Bounds on the charge gap of an acyclic C₁₂H₁₄ non-Kekulé diradical in the Hubbard model

The molecule is C₁₂H₁₄, with the SMILES [CH2]C([CH2])=CC(C=C)=CC=CC=C. Its 12 carbons, numbered in that order, have one π orbital each, and the 11 bonds are 1–2–3, 4–5–6–7, 8–9–10–11–12, 2–4 and 5–8. The Hamiltonian is H = −t Σ hᵢⱼ + U Σ nᵢ↑nᵢ↓, where hᵢⱼ = Σσ (c†ᵢσ cⱼσ + h.c.) hops along a bond. Here t = 1 and U = 2, so energies are in units of t.

E(N) is the lowest energy of this finite lattice model with N π electrons and any spin. We bound Δ = E(13) + E(11) − 2E(12), the model's ionization energy less its electron affinity.

Bounds are rounded outwards (lower ones down, upper ones up). Differences and percentages come from the printed numbers.

The Hückel levels are ±2.1120, ±1.7321, ±1.4964, ±1, ±0.5481 and 0 (twice), so 12 free electrons leave an open shell, with two in the two orbitals at 0. The graph is bipartite, so particle–hole symmetry gives E(13) = E(11) + 2.

energy | N = 11 | N = 12 | N = 13 | second difference
free electrons | −13.7772 | −13.7772 | −13.7772 | 0.0000
least interaction energy | 0 | 0 | 2 | 2
best determinant found (upper bounds) | −9.101 | −8.445 | −7.101 | 0.688
Lanczos vector (upper bounds) | −9.857 | −9.138 | −7.857 | 0.562

The Lanczos vectors have spins 1/2, 1 and 1/2. To prove Δ > 0, lower bounds on E(11) and E(13) must add up to more than 2×(−9.138) = −18.276. For each N we minimize ⟨H⟩ over moments for which ⟨A†B⟩ is a positive semidefinite matrix and ⟨A†(Σnᵢ − N)⟩ = 0, averaging over the symmetry (1↔3), and verify the dual solution in interval arithmetic. For N = 11 and 13 every multiplet has a member with total Sᶻ = ½, so that is fixed too. Rung 0 draws A and B from 1, cᵢσ, nᵢ, nᵢ↑nᵢ↓, cᵢ↑cᵢ↓ and the spins Sᵢ, and each later rung adds a family, all together with adjoints, spin-rotated images and i ↔ j.

rung | added | most moments | seconds | E(11) ≥ | E(12) ≥ | E(13) ≥ | Δ ≥ | Δ ≤
0 | – | 758 | 1.4 | −13.777 | −13.777 | −11.777 | −7.278 | 9.840
1 | nᵢ↓cᵢ↑ on the 12 atoms | 1092 | 1.8 | −10.504 | −9.822 | −8.504 | −0.732 | 1.930
2 | Sᶻᵢcⱼ↑ + S⁻ᵢcⱼ↓ on the 11 bonds | 2197 | 11 | −10.150 | −9.415 | −8.150 | −0.024 | 1.116
3 | Sᶻᵢcₖ↑ + S⁻ᵢcₖ↓ on the 12 pairs i, k two bonds apart | 4138 | 55 | −10.021 | −9.301 | −8.021 | 0.234 | 0.888

Rung 3 is the first to prove Δ > 0. By the last, 12 electrons are favoured over both 11 and 13 for every chemical potential between −9.138 + 10.021 = 0.883 and −8.021 + 9.138 = 1.117. The last brackets on the three energies are 0.164, 0.163 and 0.164 wide, which makes that on Δ 0.654 wide, or 116% of the trial states' |Δ|.

Rung 2 gives these bounds when it is told less about the sector.

rung 2 with | E(11) ≥ | E(12) ≥ | E(13) ≥ | Δ ≥ | Δ ≤
no condition on Sᶻ | −10.188 | −9.415 | −8.188 | −0.100 | 1.116
only ⟨Σnᵢ⟩ = N | −10.188 | −9.415 | −8.188 | −0.100 | 1.116

These are some of the last rung's uncertified moments, with the symmetry-averaged trial states' in brackets.

moment | N = 11 | N = 12 | N = 13
⟨n₁⟩ | 0.929 (0.955) | 1.000 (1.000) | 1.071 (1.044)
⟨n₂⟩ | 0.941 (0.965) | 1.000 (1.000) | 1.058 (1.035)
⟨n₄⟩ | 0.872 (0.839) | 1.000 (1.000) | 1.128 (1.161)
⟨n₅⟩ | 0.920 (0.928) | 1.000 (1.000) | 1.080 (1.072)
⟨n₆⟩ | 0.977 (0.988) | 1.000 (1.000) | 1.023 (1.012)
⟨n₇⟩ | 0.954 (0.967) | 1.000 (1.000) | 1.046 (1.033)
⟨n₈⟩ | 0.864 (0.821) | 1.000 (1.000) | 1.136 (1.179)
Σ⟨nᵢ↑nᵢ↓⟩ | 1.405 (1.530) | 1.775 (1.848) | 2.405 (2.530)

For other values of U rung 2 gives:

U | E(11) | E(12) | E(13) | Δ ≥ | trial Δ | Δ ≤
1 | [−11.707, −11.592] | [−11.349, −11.219] | [−10.707, −10.592] | 0.024 | 0.254 | 0.514
4 | [−8.089, −7.479] | [−6.754, −6.267] | [−4.089, −3.479] | 0.356 | 1.576 | 2.550
8 | [−6.058, −5.218] | [−4.078, −3.592] | [1.942, 2.782] | 3.068 | 4.748 | 5.720
16 | [−4.601, −3.735] | [−2.178, −1.873] | [11.399, 12.265] | 10.544 | 12.276 | 12.886